Temple and Schur bounds for Ni₅ as a square pyramid

All 5 sites are Ni²⁺ (s = 1). H = Σ J Sᵢ·Sⱼ over 8 bonds (model values, cm⁻¹):
J = 25 on 2–5
J = 20 on 1–5, 4–5
J = 15 on 3–5
J = −9 on 3–4
J = −8 on 1–2, 1–4, 2–3
Bound E(S), the lowest energy of total spin S, and find the ground state's spin.

Bounds are rounded outwards (lower ones down, upper ones up), and the squared elements w and the terms of Schur's sum are rounded up. Errors and differences come from the printed numbers.

With S(…) summing spins, H is H₀ = −8 S(1,3)·S(2,4) + 20 S(1,2,3,4)·S₅ plus V = 5 S₂·S₅ − S₃·S₄ − 5 S₃·S₅. If S(1,3), S(2,4) and S(1,2,3,4) have spins a, b and c, H₀ has Kambe's levels ε = 4 a(a+1) + 4 b(b+1) − 14 c(c+1) + 10 S(S+1) − 20. Piece by piece,
  5 S₂·S₅ ≥ −5×1×(1 + 1) = −10
  −S₃·S₄ ≥ −1×1 = −1
  −5 S₃·S₅ ≥ −5×1×1 = −5
So V ≥ −10 − 1 − 5 = −16.

By Weyl, a sector's nth level is at least its nth ε − 16; ρ is this bound for n = 2. Its first Kambe state has ⟨H⟩ = η ≥ E, where each bond of V adds J × projection factors × the dot product of the groups it joins. V's squared elements w to other states follow from 6j symbols, and only nonzero ones are listed. Temple gives E ≥ η − Σw/(ρ − η) if η < ρ. The Schur complement gives E ≥ L if L < ρ and Σ w/(ε − 16 − L) ≤ η − L.

S = 3, 10 multiplets: (a, b, c) = (2, 2, 4) at ε = −132, (1, 2, 3) at −36, (2, 1, 3) at −36, (2, 2, 3) at −20, …
  η = −132 + 5×(1/4)×(−5) − 1×(1/2)×(1/2)×4 − 5×(1/4)×(−5) = −133, and ρ = −52.
  To (1, 2, 3) at −36: w = 5²×27/56 < 12.054
  To (2, 1, 3) at −36: w = 5²×27/56 < 12.054
  To (2, 2, 3) at −20: w = (5 + 5)²×27/112 < 24.108
  Temple: E ≥ −133 − 48.216/81 ≥ −133.596.
  Schur: L = −133.543 works, as 12.054/81.543 + 12.054/81.543 + 24.108/97.543 ≤ 0.14783 + 0.14783 + 0.24716 = 0.54282 ≤ 0.543.

S = 2, 15 multiplets: (a, b, c) = (1, 2, 3) at ε = −96, (2, 1, 3) at −96, (2, 2, 3) at −80, (1, 1, 2) at −28, …
  η = −96 + 5×(1/3)×(−4) − 1×(1/2)×(1/2)×2 − 5×(1/6)×(−4) = −599/6, between −99.8334 and −99.8333. The lowest ε is degenerate, so Weyl's E ≥ −112 stands.

Diagonalization certifies −133.46469 ≤ E(3) ≤ −133.46468. Errors from that upper end, relative to η − E ≈ −133 + 133.46468 = 0.46468, with Schur and Ritz keeping the lowest Kambe states exactly:
  Weyl: ≥ −148 (3128%)
  Temple: ≥ −133.596 (28%)
  1 state: ≥ −133.543 (17%), ≤ −133 (100%)
  3 states: ≥ −133.499 (7.4%), ≤ −133.250 (46%)
  5 states: ≥ −133.46486 (0.039%), ≤ −133.4629 (0.38%)
  9 states: ≥ −133.46473 (0.011%), ≤ −133.46434 (0.073%)
Second-order perturbation theory, −133 − 12.054/96 − 12.054/96 − 24.108/112 ≈ −133.4664, is too low by 0.37% of η − E.

For other spins Weyl gives E(1) ≥ −84 from (1, 1, 2), E(4) ≥ −68 from (2, 2, 4), E(0) ≥ −56 from (0, 1, 1), and no less for the rest. So S = 3 is lowest, by between −112 + 133.46468 = 21.46468 and −99.8333 + 133.46469 = 33.63139 cm⁻¹.